Three to six bosons of nucleon mass with an exponential force: energy bounds

N bosons of nucleon mass move in the three-dimensional continuum at zero total momentum, with H = Σpᵢ²/2m + Σv(rᵢⱼ) and
v(r) = −71.9 exp(−r).
Energies are in MeV and lengths in fm, with ħ²/m = 41.47. N = 3 and 4 model the triton and ⁴He, whose spin and isospin allow a symmetric function of space; N = 5 and 6 are not nuclei. Bound the ground-state energy E for N = 3 to 6, and decide which clusters are stable.

Bounds and ranges are rounded outwards (lower ends down, upper ends up), with pair levels rounded down, and ⟨h⟩ and its terms up. Percentages come from the printed numbers, and those after ≤ are rounded up.

Pair bounds. E is at least the number of pairs times the lowest level of h = −a∇² + v. Dropping each pair's overall motion gives a = 41.47/(N − 1); the Hall–Post identity Σ(pᵢ − pⱼ)² = NΣpᵢ² − (Σpᵢ)² drops nothing and gives a = 82.94/N. From above, exp(−Σrᵢⱼ²/2Ns) gives each pair ⟨h⟩ = 3a/4s + ⟨v⟩. Percentages are gaps to the best upper bound, relative to its size.

N = 3. With a = 20.735, E ≥ 3 × (−4.393) = −13.179 (139%); with a ≈ 27.65, E ≥ 3 × (−2.162) = −6.486 (18%, 0.01 s). At s = 2.98, E ≤ 3 × (6.959 − 8.004) = −3.135; a function of Σrᵢⱼ² reaches −4.991.

N = 4. With a ≈ 13.82, E ≥ 6 × (−8.33) = −49.98 (110%); with a = 20.735, E ≥ 6 × (−4.40) = −26.40 (11%, <0.01 s). At s = 1.7, E ≤ 6 × (9.148 − 12.537) = −20.334; a function of Σrᵢⱼ² reaches −22.652.

N = 5. With a ≈ 10.37, E ≥ 10 × (−11.48) = −114.80 (91%); with a = 16.588, E ≥ 10 × (−6.47) = −64.70 (7.7%, 0.01 s). At s = 1.21, E ≤ 10 × (10.29 − 15.84) = −55.50; a function of Σrᵢⱼ² reaches −58.33.

N = 6. With a = 8.294, E ≥ 15 × (−14.03) = −210.45 (78%); with a ≈ 13.82, E ≥ 15 × (−8.33) = −124.95 (6.0%, 0.01 s). At s = 0.946, E ≤ 15 × (10.96 − 18.46) = −112.50; a function of Σrᵢⱼ² reaches −115.57.

Upper bounds from sums of K Gaussians exp(−Σcᵢⱼrᵢⱼ²), symmetrized as needed:
system | K | E ≤ | gap to the best lower bound | time
N = 3 | 1 | −3.140 | 61% | 0.01 s
N = 3 | 4 | −5.500 | 18% | 0.08 s
N = 3 | 12 | −5.517 | 18% | 0.3 s
N = 3 | 32 | −5.517 | 18% | 2.3 s
N = 4 | 1 | −20.33 | 26% | <0.01 s
N = 4 | 4 | −23.75 | 11% | 0.2 s
N = 4 | 10 | −23.76 | 11% | 1.4 s
N = 4 | 24 | −23.76 | 11% | 8.3 s
N = 5 | 1 | −55.66 | 15% | 0.02 s
N = 5 | 2 | −59.98 | 7.9% | 0.7 s
N = 5 | 6 | −60.06 | 7.7% | 3.6 s
N = 5 | 14 | −60.06 | 7.7% | 27 s
N = 6 | 1 | −112.6 | 10% | 0.3 s
N = 6 | 2 | −117.9 | 6.0% | 7.9 s
N = 6 | 4 | −117.9 | 6.0% | 29 s
N = 6 | 7 | −117.9 | 6.0% | 79 s
Temple's inequality is not used, as it needs ⟨H²⟩, which for this potential and these states was not available in closed form.

Uncertified moments, in h's lowest level / in the last trial state:
N | ⟨T⟩ | rms r | R: probability of r < R
3 | 20.08 / 20.28 | 3.690 / 3.432 | 1.1: 0.096 / 0.086; 2.7: 0.508 / 0.509; 6.9: 0.949 / 0.970
4 | 52.22 / 53.42 | 2.602 / 2.422 | 0.87: 0.098 / 0.086; 2: 0.502 / 0.501; 4.7: 0.949 / 0.974
5 | 98.34 / 100.8 | 2.123 / 1.993 | 0.75: 0.100 / 0.086; 1.7: 0.512 / 0.509; 3.8: 0.950 / 0.975
6 | 157.9 / 161.7 | 1.843 / 1.742 | 0.67: 0.101 / 0.086; 1.5: 0.513 / 0.508; 3.3: 0.953 / 0.977
Dividing ⟨h⟩'s excess by h's even-parity gap bounds the chance that a pair is outside that level: (−1.8390 + 2.162)/2.162 ≤ 15% for N = 3, (−3.960 + 4.40)/4.40 ≤ 10% for N = 4, (−6.006 + 6.47)/6.47 ≤ 7.2% for N = 5 and (−7.860 + 8.33)/8.33 ≤ 5.7% for N = 6.

Results. Two particles have energy in [−0.23505, −0.23504] MeV. For N = 3, −6.486 ≤ E ≤ −5.517: it is 5.28 to 6.26 MeV below its lowest break-up threshold. For N = 4, −26.40 ≤ E ≤ −23.76: it is 17.2 to 20.9 MeV below its lowest break-up threshold. For N = 5, −64.70 ≤ E ≤ −60.06: it is 33.6 to 41.0 MeV below its lowest break-up threshold. For N = 6, −124.95 ≤ E ≤ −117.9: it is 53 to 65 MeV below its lowest break-up threshold.